Can HeH₂³⁺ as a bent triatomic hold together at any size?

Nuclei 1–3, of charges 1, 2, 1, are fixed in the xy plane with R₁₂ = a, R₂₃ = a and an angle of 90° at 2, which the x axis bisects. An electron in ℝ³, at distances r₁, r₂, r₃ from them, has H = −½Δ − 1/r₁ − 2/r₂ − 1/r₃ in atomic units. Does its ground energy E(a), plus the nuclear repulsion, ever fall below He⁺'s −2? If the charges are multiplied by t, below which t* does some size fall under the scaled atom's −2t²?

Bounds are rounded outwards (lower ones down, upper ones up), with coefficients of −1/a² rounded up and sizes after "up to" rounded down. The gap comes from the printed bounds.

The point group C₂v makes the sites within {1,3} equivalent. The repulsion is u/a with u = 4/1 + 1/1.41, which with exact distances is between 4.7 and 4.71. So HeH₂³⁺ can be bound only where B = a(−2 − E) exceeds u.

Large a. For any vector field F, ‖∇ψ + Fψ‖² ≥ 0 shows that E is above the least value of W = potential + ½div F − ½F². Take F radial, of size Z(1 − r²/(0.5a)²), within 0.5a of each nucleus Z, and zero elsewhere. There the other charges Z′, at distances xa, attract by at most Φ/a + Gr/a², with Φ = Σ Z′/x and G = Σ Z′/(x(x − 0.5)). So W ≥ −Z²/2 − Φ/a − Gr/a² + (Z²r²/2 − 2Zr)/(0.5a)². Minimizing over r leaves −Z²/2 − Φ/a − (2 + 0.25G/Z)²/(0.5a²). Outside, W is harmonic, and it jumps up on leaving a sphere, so it is no lower. With exact distances and Φ and G rounded up, E is above the least of these:
site 1: Φ = 2/1 + 1/1.41 ≈ 2.71 and G = 2/(1×0.5) + 1/(1.41×0.914) ≈ 4.78, giving −0.5 − 2.71/a − 20.5/a²;
site 2: Φ = 2/1 ≈ 2 and G = 2/(1×0.5) ≈ 4, giving −2 − 2/a − 12.5/a².

Small a. E rises with a (Lieb–Simon) from the united atom's −8, so B ≤ u up to a = 4.7/6 ≥ 0.78. Birman–Schwinger floors carry that on. They keep 4 shells of Sturmians a site, and overstate the attraction by giving all later shells the next one's strength, 1/5:
E(0.78) ≥ −4.54 covers a ≤ 4.7/2.54, so up to 1.8.
E(1.8) ≥ −3.24 covers a ≤ 4.7/1.24, so up to 3.7.
E(3.7) ≥ −2.89 covers a ≤ 4.7/0.89, so up to 5.2.
From 5.2 on, the large-a formula gives B ≤ 4.5 ≤ 4.7. So no size of this HeH₂³⁺ is bound. With 1, 2 and 3 shells the steps only get to 1.8, 3 and 4.1. It takes 3 steps with 4 shells (40 ms) and 3 steps with 6 shells (80 ms).

Charges times t, at size a/t, have t² times the energy and t³ times the repulsion, so t* = sup B/u. (Below it the cluster beats one atom and bare nuclei, though it may still break up in other ways.) The floors below use 15 shells, or where starred Neumann bracketing with a sphere around each nucleus. Between rows E rises, and a²E lies above its chord, being a minimum of functions linear in a. That gives a ceiling on B throughout the stretch from the row before. The last column, from Gaussians, is uncertified.
a | E ≥ | B ≤ | B ≤, throughout | B ≈
0.25 | −6.644 | 1.17 | 1.50 | 1.16
0.5 | −5.400 | 1.70 | 1.70 | 1.70
0.75 | −4.589 | 1.95 | 1.95 | 1.94
1 | −4.041 | 2.05 | 2.05 | 2.04
1.25 | −3.657 | 2.08 | 2.09 | 2.07
1.5 | −3.381 | 2.08 | 2.10 | 2.07
2 | −3.026 | 2.06 | 2.14 | 2.04
2.5 | −2.817 | 2.05 | 2.11 | 2.02
3 | −2.682 | 2.05 | 2.09 | 2.01
4 | −2.519 | 2.08 | 2.21 | 2.00
5 | −2.427 | 2.14 | 2.23 | 2.00
6 | −2.368 | 2.21 | 2.27 | 2.00
7.5 | −2.316 | 2.37 | 2.48 | 2.00
10 | −2.275 | 2.75 | 2.96 | 2.00
12.5 | −2.219* | 2.74 | 3.03 | 2.00
Beyond 12.5, the large-a formula gives B ≤ 3. At a = 1.25 a Sturmian trial function has E ≤ −3.651, so B reaches 2.06. The ceiling 3.03 comes from 10 ≤ a ≤ 12.5, where B is really about 2.00. So 2.06/4.71 ≤ t* ≤ 3.03/4.7, or t* is in [0.437, 0.645], a gap of 48% of the lower end.